Stability against breakup of charges (−2, +3, +3, −4) of masses (2, 1.5, 1.5, 1)

Four point charges move in continuous three-dimensional space, with H = Σ pᵢ²/2mᵢ + Σᵢ<ⱼ qᵢqⱼ/rᵢⱼ and ħ = 1. Particles 1 to 4 have charges −2, +3, +3, −4 and masses 2, 1.5, 1.5, 1. E is the bottom of the spectrum, at zero total momentum, with identical particles symmetric in space. Labels such as 12 name groups of particles. Is there a bound state, and by how much?

All bounds are rounded outwards (lower ones down, upper ones up). Percentages come from the printed numbers and, except the first trial function's, are rounded down.

By the HVZ theorem the continuum starts at the lowest breakup into two fragments. A trial energy proves binding only against lower bounds on those. A fragment with no attraction counts as 0, and a pair with attraction −g/r and ν = 1/mᵢ + 1/mⱼ has −g²/(2ν). Triples are bounded below by a verified local energy (Barta) or by their pairs. Upper bounds come from Gaussians or from their own breakups. Rounded outwards:
12, 13: g = 6, ν = 7/6, energy [−15.429, −15.428]
24, 34: g = 12, ν = 5/3, energy −43.2
123: [−15.451, −15.428], not shown to be below its pair 12
124, 134: [−43.272, −43.200], not shown to be below its pair 24
234: [−53.852, −53.735], at least 24% below its pair 24

The breakups, up to symmetry, are:
fragments | their charges | energy
12 + 34 | +1, −1 | [−58.629, −58.628]
234 + 1 | +2, −2 | [−53.852, −53.735]
124 + 3 | −3, +3 | [−43.272, −43.200]
123 + 4 | +4, −4 | [−15.451, −15.428]
14 + 23 | −6, +6 | 0
The lowest is 12 + 34. If the lowest breakup has oppositely charged fragments, their 1/r tail binds them. Here every breakup is of that type. So the system is bound whatever a trial function gives.

A first trial function is exp(−Σ aᵢⱼrᵢⱼ²), with a₁₂ = a₁₃ = 2.7, a₂₄ = a₃₄ = 7.6 and the rest zero. Its kinetic energy is (3/2)Σaν ≈ (3/2)(2 × 2.7 × 7/6 + 2 × 7.6 × 5/3) ≈ 47.5. Each ⟨1/r⟩ is √(8/(πΩ)), where Ω is the pair's resistance in a network of conductances aᵢⱼ: Ω₁₂ = Ω₁₃ = 0.2337, Ω₁₄ = 0.2510, Ω₂₃ = 0.1942, Ω₂₄ = Ω₃₄ = 0.1143. The potential energy is −12 × 3.301 + 8 × 3.185 + 9 × 3.621 − 24 × 4.720 ≈ −94.8. The total, about −47.3, is 19% short of −58.629.

Sums of such Gaussians, symmetrized and with every aᵢⱼ locally optimized as a random search adds terms, under a growing cap on their widths, give in ball arithmetic the upper bounds U. Margins are relative, and rounded down.
Gaussians | U | margin below −58.629 | seconds
1 | −53.7 | −8.41% | 0.02
3 | −61.0 | 4.04% | 0.06
8 | −63.5 | 8.30% | 0.2
20 | −64.363 | 9.78% | 0.8
60 | −64.520 | 10.0% | 2.2
200 | −64.532 | 10.0% | 12

U first passes −58.629 with three Gaussians. The system is bound, by at least 5.90. A separate splitting of H into triples gives E ≥ −70.30, so the binding energy is at most 11.7.

In the last trial state (⟨1/r⟩ is rounded so as to raise the energy, and ⟨r⟩ is uncertified):
pairs | qᵢqⱼ | ⟨1/r⟩ | ⟨r⟩ | ⟨r⟩ of the pair alone
12, 13 | −6 | 3.9482 | 0.376 | 0.292
14 | +8 | 2.9556 | 0.435 | –
23 | +9 | 3.2838 | 0.393 | –
24, 34 | −12 | 5.6201 | 0.287 | 0.208